Metropolis dynamics of binary sequences without 1010 or 111

Each site of an infinite chain holds 0 or 1. There may be no string 1010 and no string 111. A configuration's weight has a factor 2 for each 1. Each site flips at the rate min(1, new weight/old weight). Bound the generator's gap Δ in equilibrium.

All bounds are rounded outwards (lower ones down, upper ones up). The percentage width comes from the printed bounds, as does the percentage after “at least”, which is rounded down.

Minus the generator is H = Σhᵢ, where hᵢ flips site i (the dot), and is a projector times the sum g of its two rates:
context | 0 → 1 | 1 → 0 | g
000·000 000·001 000·011 000·100 000·101 001·000 001·001 001·011 010·100 010·101 100·000 100·001 100·011 100·100 100·101 110·100 and 1 more | 1 | 1/2 | 3/2
Elsewhere its value is forced.
The moves connect all fillings of 4 or more sites, so only constants are invariant.

On 2 free sites (in parentheses) between fixed ones, the nonzero blocks of H are
000(00,01,10,11)000 (and 5 more with this spectrum): [[4,−2,−2,0], [−1,3,0,−2], [−1,0,3,−2], [0,−1,−1,2]]/2, eigenvalues 0, 3/2 (×2), 3
000(00,10)010 (and 20 more with this spectrum): [[2,−2], [−1,1]]/2, eigenvalues 0, 3/2
010(00,01,11)000 (and 5 more with this spectrum): [[2,−2,0], [−1,3,−2], [0,−1,1]]/2, characteristic polynomial x(4x² − 12x + 7), eigenvalues 0, (3 − √2)/2, (3 + √2)/2

On 3 free sites, the slowest blocks of H are
000(000,001,010,011,100,110)000 (and 5 more with this spectrum): [[6,−2,−2,0,−2,0], [−1,3,0,−2,0,0], [−1,0,5,−2,0,−2], [0,−1,−1,2,0,0], [−1,0,0,0,3,−2], [0,0,−1,0,−1,2]]/2, eigenvalues 0, 1/2, 3/2, 2, 5/2, …
001(000,001,011,100)000 (and 2 more with this spectrum): [[4,−2,0,−2], [−1,3,−2,0], [0,−1,1,0], [−1,0,0,1]]/2, characteristic polynomial x(2x − 3)(4x² − 12x + 3), eigenvalues 0, (3 − √6)/2, 3/2, (3 + √6)/2
010(000,001,010,011,110)000 (and 5 more with this spectrum): [[4,−2,−2,0,0], [−1,3,0,−2,0], [−1,0,5,−2,−2], [0,−1,−1,2,0], [0,0,−1,0,1]]/2, characteristic polynomial x(2x − 3)(4x³ − 24x² + 39x − 13), eigenvalues 0, 0.447, 3/2, 2.11, 3.44
010(000,010,110)010 (and 6 more with this spectrum): [[2,−2,0], [−1,3,−2], [0,−1,1]]/2, characteristic polynomial x(4x² − 12x + 7), eigenvalues 0, (3 − √2)/2, (3 + √2)/2

The transfer matrix on 000, 001, 010, 011, 100, 101, 110 is [[1,2,0,0,0,0,0], [0,0,1,2,0,0,0], [0,0,0,0,1,2,0], [0,0,0,0,0,0,1], [1,2,0,0,0,0,0], [0,0,0,2,0,0,0], [0,0,0,0,1,2,0]]. From x⁴(x³ − x² − 6) = 0 its top eigenvalue is 2.219, with left vector (1, 2, 0.9014, 4, 1.219, 2.438, 1.803) and right (1, 0.6094, 0.7111, 0.3205, 1, 0.2889, 0.7111). Unrounded, these give P(0000) = 0.061, P(0001) = 0.075, P(0010) = 0.087, P(0011) = 0.079, P(0100) = 0.055, P(0101) = 0.032, P(0110) = 0.174, P(1000) = 0.075, P(1001) = 0.091, P(1011) = 0.096, P(1100) = 0.111, P(1101) = 0.064.

Upper bounds. A test function Σₓe^(ikx)uₓ gives Δ ≤ f/S, its Dirichlet form over its variance, per site. Below, [w] is 1 where the string w occurs and 0 elsewhere. For u = [10] at k = 2π/3, f sums probability × rate × |change|² over one direction of each move that contributes: 0(1→0)0 0.0872 × 1/2 × 1; 001(1→0) 0.0786 × 1/2 × 3. S is the Fourier sum of the covariances at all distances, and both come from unrounded values. The best few distinct bounds from each length of string, with k the best multiple of π/2 or π/3 for each u:
u | mean | covariance at distance 0, 1, … | k | S | f | Δ ≤
[0] | 0.564 | 0.246, −0.0158, −0.0945 | 2π/3 | 0.510 | 0.170 | 0.334
[10] | 0.262 | 0.193, −0.0685, −0.0685 | 2π/3 | 0.581 | 0.162 | 0.279
[11] | 0.174 | 0.144, −0.0304, −0.0304 | 2π/3 | 0.3163 | 0.1266 | 0.401
[011] | 0.174 | 0.144, −0.0304, −0.0304 | 2π/3 | 0.3163 | 0.1266 | 0.401
[101] | 0.0959 | 0.0867, −0.00919, −0.00919 | 2π/3 | 0.209 | 0.0783 | 0.375
[1011] | 0.0959 | 0.0867, −0.00919, −0.00919, 0.0259 | 2π/3 | 0.209 | 0.0783 | 0.375
Optimizing u on 4, 5, 6, 7, 9 sites (5, 8, 14, 24, 68 parameters, 0.08 s) gives Δ ≤ 0.160, 0.156, 0.145, 0.144, 0.142 at k = 5π/8.

Lower bounds. Let εₘ be the least nonzero level of m consecutive terms with the worst fixed boundary. Terms more than 3 apart commute, so their products are ≥ 0, and ‖h‖ ≤ 3/2. Squaring the block and adding its translates, as Knabe did, then gives Δ ≥ (mεₘ − 3² × 3/2)/(m − 3), which no length below makes positive. More flexibly, a semidefinite program makes Σᵢⱼhᵢhⱼ/(m − |i − j|) − γΣhᵢ/m + Y⊗1 − 1⊗Y ≥ 0 on the block, where Y acts on the excited states of m − 1 terms, within each class of strings that they connect. Over all translates Y cancels and only distant products are missing, so H² ≥ γH and Δ ≥ γ.
m | largest matrix | εₘ ≥ | that boundary | unknowns in Y | γ | seconds
4 | 10 | 0.2752 | 001…010 | 259 | fails (≈ −0.20) | 0.07
5 | 18 | 0.2523 | 001…000 | 825 | fails (≈ −0.014) | 0.3
6 | 30 | 0.1717 | 001…000 | 2555 | 0.0915 | 4
7 | 50 | 0.1717 | 001…010 | 7597 | 0.105 | 61
8 | 86 | 0.1717 | 001…100 | – | not run | 0.04
9 | 146 | 0.1538 | 001…000 | – | not run | 0.1

What mattered at m = 6. Each version of that inequality is limited by a worst block state (uncertified), whose products at distance 0, 1, … add up to about the best γ, in units of its energy. With Y = 0 it has 13, 11, 21, 31, 1, 23% of its energy on successive terms (averaged over degenerate states), whereas Y forces equal shares.
version | % of its energy in the leading contexts | products by distance | γ
Y = 0 | 001·000: 28, 100·011: 15, 001·011: 9, 010·100: 8, the rest: 40 | 1.500, −0.248, −1.297, −0.494, 0.069, 0.028 | none
no products beyond distance 3 | 001·000: 23, 001·011: 16, 100·011: 11, 110·100: 7, the rest: 43 | 1.500, −0.082, −1.086, −0.433 | none
full | 001·011: 18, 001·000: 18, 100·011: 12, 110·100: 8, the rest: 44 | 1.5000, −0.1425, −0.9466, −0.4100, 0.0457, 0.0450 | 0.0915

So 0.105 ≤ Δ ≤ 0.142, a width of 26% of the upper bound. The level ε₉ exceeds Δ by at least 8.3%.